Rabi model with a Stark term: lowest level of a sector

A doublet (σz = ±1, σ₊ = σ₋† = |↑⟩⟨↓|) couples to an untruncated oscillator a. In units of a's quantum,
H = a†a + 0.1σz − 0.1σz a†a + 0.6(a + a†)(σ₊ + σ₋).
Enclose the lowest energy E among the states that H connects to |0,↓⟩ (no quanta).

Bounds, which may include a small safety margin, are rounded outwards (lower ones down, upper ones up). Gaps, misses and percentage errors come from the printed numbers.

aσ₊ annihilates |0,↓⟩, and a†σ₊ and a†σ₋ alternately generate |0,↓⟩, |1,↑⟩, |2,↓⟩, |3,↑⟩, |4,↓⟩, …. In this chain d(n) = ⟨n|H|n⟩ and β(n) = ⟨n−1|H|n⟩², counting sites from 0.
|2j,↓⟩: d(2j) = 2j − 0.1 + 0.1(2j) = 2.2j − 0.1, β(2j) = 0.36(2j).
|2j+1,↑⟩: d(2j+1) = (2j+1) + 0.1 − 0.1(2j+1) = 1.8j + 1, β(2j+1) = 0.36(2j+1).
Thus d = −0.1, 1, 2.1, 2.8, 4.3, 4.6, 6.5, 6.4, … and β = 0, 0.36, 0.72, 1.08, 1.44, 1.8, 2.16, 2.52, ….

For any weight q > 0, a link can lower the energy by at most qψ(n)² + (β/q)ψ(n−1)², by a completed square. So H ≥ diag R, with R(n) = d(n) − q(n) − β(n+1)/q(n+1) and q(0) = 0. The weights q(2j) = 0.9(2j) and q(2j+1) = 0.9(2j+1) give
R(2j) = 2.2j − 0.1 − 0.9(2j) − 0.4 = 0.4j − 0.5,
R(2j+1) = 1.8j + 1 − 0.9(2j+1) − 0.4 = −0.3.
So R = −0.5, −0.3, −0.1, −0.3, 0.3, … and E ≥ R(0) = −0.5.

Now keep sites 0 to 4 exact. For the tail, q(2j) = 0.8(2j) and q(2j+1) = 0.8(2j+1) give
R(2j) = 2.2j − 0.1 − 0.8(2j) − 0.45 = 0.6j − 0.55,
R(2j+1) = 1.8j + 1 − 0.8(2j+1) − 0.45 = 0.2j − 0.25.
Beyond site 4, R(n) ≥ R(5) = 0.15 ≥ x = −0.43, so there the pivots of H − x, eliminated inwards by p(n) = d(n) − x − β(n+1)/p(n+1), are at least q(n). From q(5) = 4, rounding down:
p(4): 4.73 − 1.8/4 → 4.28
p(3): 3.23 − 1.44/4.28 → 2.893
p(2): 2.53 − 1.08/2.893 → 2.156
p(1): 1.43 − 0.72/2.156 → 1.096
p(0): 0.33 − 0.36/1.096 → 0.001
All are positive, so E ≥ −0.43. The state ψ = (50, −27, 11, −4, 1) has Σψ² = 3367 and Σdψ² = −250 + 729 + 254.1 + 44.8 + 4.3 = 782.2, and the links subtract 2(1350√0.36 + 297√0.72 + 44√1.08 + 4√1.44) ≥ 2225, so ⟨H⟩ ≤ (782.2 − 2225)/3367 ≤ −0.428.

The coupling lowers the level by S = d(0) − E ≈ 0.329. Each row is a separate certificate, whose pivots keep more digits than the worked ones.
last site kept | lower (pivots) | upper (chain cut there) | gap/S | time
1 | −0.458 | −0.363 | 0.29 | 2 ms
2 | −0.432 | −0.418 | 0.043 | 3 ms
3 | −0.4294 | −0.4275 | 0.0058 | 2 ms
4 | −0.42884 | −0.42868 | 4.9e-4 | 2 ms
6 | −0.42880752 | −0.42880691 | 1.9e-6 | 3 ms
7 | −0.428807434 | −0.428807397 | 1.1e-7 | 3 ms

The bound −0.5 misses by 22% of S, of which 83% is ⟨R⟩ − R(0) and 17% the dropped squares. Uncertified, ⟨a†a⟩ ≈ 0.305 and ⟨σz⟩ ≈ −0.547.

Second-order perturbation theory about site 0 gives −0.1 − 0.36/1.1 ≈ −0.42727, which is too high by 0.47% of S. Fourth order adds (0.36/1.1²)(0.36/1.1 − 0.72/2.2) ≈ 0, and the sum, −0.42727, is too high by 0.47% of S. Without the odd links (rotating-wave approximation) the lowest level is the unpaired |0,↓⟩, at −0.1, which is too high by 100% of S.

With the couplings scaled by λ, new round weights, and the miss and S taken from each row's upper bound:
λ | bound from the least R | E | its miss/S
0.25 | −0.12500 | [−0.12046, −0.12045] | 22%
0.5 | −0.2000 | [−0.1819, −0.1818] | 22%
1.5 | −1.000 | [−0.850, −0.849] | 20%
2 | −1.700 | [−1.457, −1.456] | 18%
3 | −3.700 | [−3.246, −3.245] | 14%